The mixture A₁₀B₃ in a one-dimensional trap, with Gaussian forces

Ten bosons A of mass 1 and three bosons B of mass 6 move in ℝ, each with p²/2m + ½mx² (ħ = ω = 1). A pair at distance r has V = 0 for AA, V = −exp(−r²/4) for AB and V = 0.5 exp(−r²/4) for BB. E is the ground-state energy.

Bounds, including those on the pairs' levels, are rounded outwards (lower ones down, upper ones up). The gap and percentages come from the printed numbers.

The total mass is 10 + 18 = 28. Post's identity makes H − 1/2 a sum of pair terms ½wp² + ½kr² + V, with k = mm′/28 and w = (m + m′)²/(28mm′). Bazley's projection certifies their levels.
pair | number | k | w | √(wk) | first order | level ≥
AA | 45 | 1/28 | 1/7 | 0.07143 | 0.0357 + 0 | 0.0357
AB | 30 | 3/14 | 7/24 | 0.2500 | 0.1250 − 0.8799 | −0.7810
BB | 3 | 9/7 | 1/7 | 0.4286 | 0.2143 + 0.4804 | 0.6938
So E ≥ 0.5 + 45 × 0.0357 − 30 × 0.7810 + 3 × 0.6938 = −19.2421.

The internal kinetic energy of A₁₀ and B₃ can be reshared, since any normalized mix of pᵢ − P/N, pⱼ − P′/N′ and two species' relative momentum is conjugate to r, with P and P′ their total momenta. A share s from N bosons of total mass M gives like pairs w = 4s/M, and n unlike pairs √w = Σ√(s(N − 1)²/Mn) + √((M + M′)²/28MM′n). A gives 0.17 (was 5/14) to AA and 0.83 (was 9/14) to AB; B gives 0.65 (was 5/14) to AB and 0.35 (was 9/14) to BB (0.25 s to optimize).
pair | w, rounded down | √(wk) | first order | level ≥
AA | 0.17 × 2/5 ≥ 0.068000 | 0.04928 | 0.0246 + 0 | 0.0246
AB | [√(0.83 × 27/100) + √(0.65 × 1/135) + √(7/1350)]² ≥ 0.37796 | 0.2846 | 0.1423 − 0.8665 | −0.7521
BB | 0.35 × 2/9 ≥ 0.077777 | 0.3162 | 0.1581 + 0.4853 | 0.6427
Now E ≥ 0.5 + 45 × 0.0246 − 30 × 0.7521 + 3 × 0.6427 = −19.0279.

From above take exp(−½Σar²), with a = 0.039 for AA, 0.36 for AB and 1.3 for BB. A pair has ⟨r²⟩ = (1/2)R and ⟨exp(−r²/4)⟩ = (1 + R/4)^(−1/2), where R is its resistance in a network of conductances a. Modes within A have stiffness 10 × 0.039 + 3 × 0.36 = 1.47 and within B have stiffness 10 × 0.36 + 3 × 1.3 = 7.5. Energies are rounded up.
pair | R | (1/4)a(1/m + 1/m′) | (1/4)kR | ⟨V⟩ | all such pairs
AA | 2/1.47 ≈ 1.3605 | 0.019500 | 0.012148 | 0 | 1.424160
AB | (9/10)/1.47 + (2/3)/7.5 + 1/10.80 ≈ 0.793726 | 0.105000 | 0.042522 | −0.913468 | −22.978380
BB | 2/7.5 ≈ 0.266667 | 0.108334 | 0.085715 | 0.484123 | 2.034516
With the centre of mass, E ≤ −19.0197.

So −19.0279 ≤ E ≤ −19.0197. The gap 0.0082 is 0.028% of the trial state's Σ|⟨V⟩| = 28.9, and resharing closed 96% of Post's. Gaussians of the unrounded widths overshoot the reshared levels by totals of 0.0019 for AA, 0.0060 for AB and 0.0002 for BB, leaving 0.0001 for the trial state's extra kinetic energy and rounding. Attraction wins, as E is below the free 6.5. Without the trap this state has internal energy −21.599 or less, so some of the atoms bind by themselves.

Changing only AB gives:
V for AB | A's share to AB | Post | reshared | upper
exp(−r²/4) | 0.42 | 31.571 | 31.701 | 32.943
−0.5 exp(−r²/4) | 0.77 | −5.500 | −5.423 | −5.416
−2 exp(−r²/4) | 0.89 | −47.221 | −46.684 | −46.675